The best order of 6 unequal line charges in a linear harmonic trap

6 classical particles move on the x axis: 3 of kind A (charge q = 1, trap energy 0.5x²), 2 of kind B (charge q = 2, trap energy 0.5x²) and 1 of kind C (charge q = 2, trap energy 2x²). A pair at distance r adds −qq′ ln r. Find the order in the ground state, and enclose its energy E₀.

Bounds, including the cost of other orders, are rounded outwards (lower ones down, upper ones up), and the closest rival's energy down and its slack up. Percentages come from the printed bounds.

Clusters first. Write each trap energy as kx²/2. The k total 9, so Lagrange's identity bounds the trap energy below by Σ_pairs kk′r²/18, and each pair can be minimized alone.
pair | number | energy | best r | minimum
AA | 3 | (1/18)r² − ln r | 3 | −0.5986
AB | 6 | (1/18)r² − 2 ln r | 4.243 | −1.8904
AC | 3 | (2/9)r² − 2 ln r | 2.121 | −0.5041
BB | 1 | (1/18)r² − 4 ln r | 6 | −5.1670
BC | 2 | (2/9)r² − 4 ln r | 3 | −2.3944
So E₀ ≥ −24.61. The sum of a triple's three such pair energies has the minimum (certified as below) AAA −1.449 (×1), AAB −4.033 (×6), ACA −1.498 (×3), BAB −8.712 (×3), ACB −4.733 (×6), BCB −9.956 (×1). Each pair lies in 4 triples, and dividing the total by 4 gives E₀ ≥ −23.66. The 15 clusters of 4, divided by 6, give −22.07. The 6 clusters of 5, divided by 4, give −21.22.

In a fixed order each pair energy is convex in x′ − x, so it lies above its tangent at trial positions, a constant force qq′/r. The particles then decouple. With G the net force on one from the others, minimizing kx²/2 − Gx gives E ≥ E_trial − Σ (kx − G)²/(2k) for that whole order. Take BAACAB at −3.7, −1.7, −0.8, 0.3, 1.6, 3.6. For each later particle, a row gives the distance, the pair energy and the force on that particle.
B₁ | 2, −1.3863, 1 | 2.9, −2.1294, 0.69 | 4, −5.5452, 1 | 5.3, −3.3354, 0.377 | 7.3, −7.9515, 0.548
A₂ | 0.9, 0.1054, 1.111 | 2, −1.3863, 1 | 3.3, −1.1939, 0.303 | 5.3, −3.3354, 0.377
A₃ | 1.1, −0.1906, 1.818 | 2.4, −0.8755, 0.417 | 4.4, −2.9632, 0.455
C₄ | 1.3, −0.5247, 1.538 | 3.3, −4.7757, 1.212
A₅ | 2, −1.3863, 1
particle | G | kx | slack
B₁ | −3.615 | −3.7 | 0.0036
A₂ | −1.791 | −1.7 | 0.0041
A₃ | −0.889 | −0.8 | 0.0040
C₄ | 1.068 | 1.2 | 0.0022
A₅ | 1.635 | 1.6 | 0.00061
B₆ | 3.592 | 3.6 | 3.2×10⁻⁵
The rows' pair energies sum to −20.3478 − 5.8102 − 4.0293 − 5.3004 − 1.3863, and the trap adds 16.5500. The minimum for BAACAB is therefore in [−20.339, −20.324].

trial for BAACAB | lower | upper | gap/(Σ_pairs qq′)
equal spacing 1.5 from −3.85, matched to the equilibrium | −22.2 | −18.9 | 10%
equilibrium rounded to 0.1 | −20.339 | −20.324 | 0.045%
equilibrium rounded to 0.01 | −20.33090 | −20.33065 | 0.00076%
equilibrium rounded to 0.001 | −20.33073683 | −20.33073627 | 1.7×10⁻⁶%
Here Σ_pairs qq′ = 33. Measured from the final upper bound, the cluster bounds leave 13%, 10%, 5.3% and 2.7%.

The closest rival, BAAACB, taken at −3.8, −1.8, −1, −0.2, 0.8, 3.5, has the unbalanced forces 0.1126, −0.2216, 0.1587, 0.09, 0.0684, −0.1082, so it can't go below its energy less its slack, −19.342 − 0.054 = −19.396. Certifying all 30 orders (up to reflection) at their equilibria, in interval arithmetic, took 0.05 s. The table has the lowest 14 and the highest two.
rank | order | spacings | E, at least
1 | BAACAB | 1.94, 0.90, 1.11, 1.32, 1.99 | −20.33073646
2 | BAAACB | 1.92, 0.87, 0.80, 0.99, 2.64 | −19.356
3 | ABCAAB | 1.09, 1.89, 1.12, 0.90, 1.94 | −17.79
4 | ABACAB | 1.06, 1.43, 1.13, 1.33, 2.00 | −17.77
5 | AAACBB | 0.97, 0.87, 1.15, 1.83, 2.09 | −17.33
6 | AACABB | 1.02, 1.32, 1.08, 1.42, 2.05 | −17.00
7 | ABAACB | 1.04, 1.40, 0.81, 0.98, 2.65 | −16.76
8 | AABCAB | 0.93, 1.04, 1.52, 1.34, 2.00 | −16.44
9 | AACBAB | 1.02, 1.33, 1.43, 1.11, 1.91 | −15.92
10 | ACAABB | 1.62, 0.93, 0.80, 1.39, 2.03 | −15.73
11 | AABACB | 0.92, 1.01, 1.19, 0.99, 2.65 | −15.39
12 | ABACBA | 1.06, 1.44, 1.14, 1.90, 1.09 | −15.19
13 | AAABCB | 0.93, 0.81, 1.03, 1.28, 2.66 | −14.80
14 | ACABAB | 1.62, 0.93, 1.15, 1.08, 1.89 | −14.61
29 | AABBAC | 0.89, 0.96, 1.47, 0.99, 0.81 | −7.58
30 | AAABBC | 0.91, 0.79, 0.99, 1.41, 1.00 | −7.11
The first equilibrium's energy is at most −20.33073645. So −20.33073646 ≤ E₀ ≤ −20.33073645, and the ground state is BAACAB. Any inequivalent order costs at least 0.97 more, about 2.9% of Σ_pairs qq′.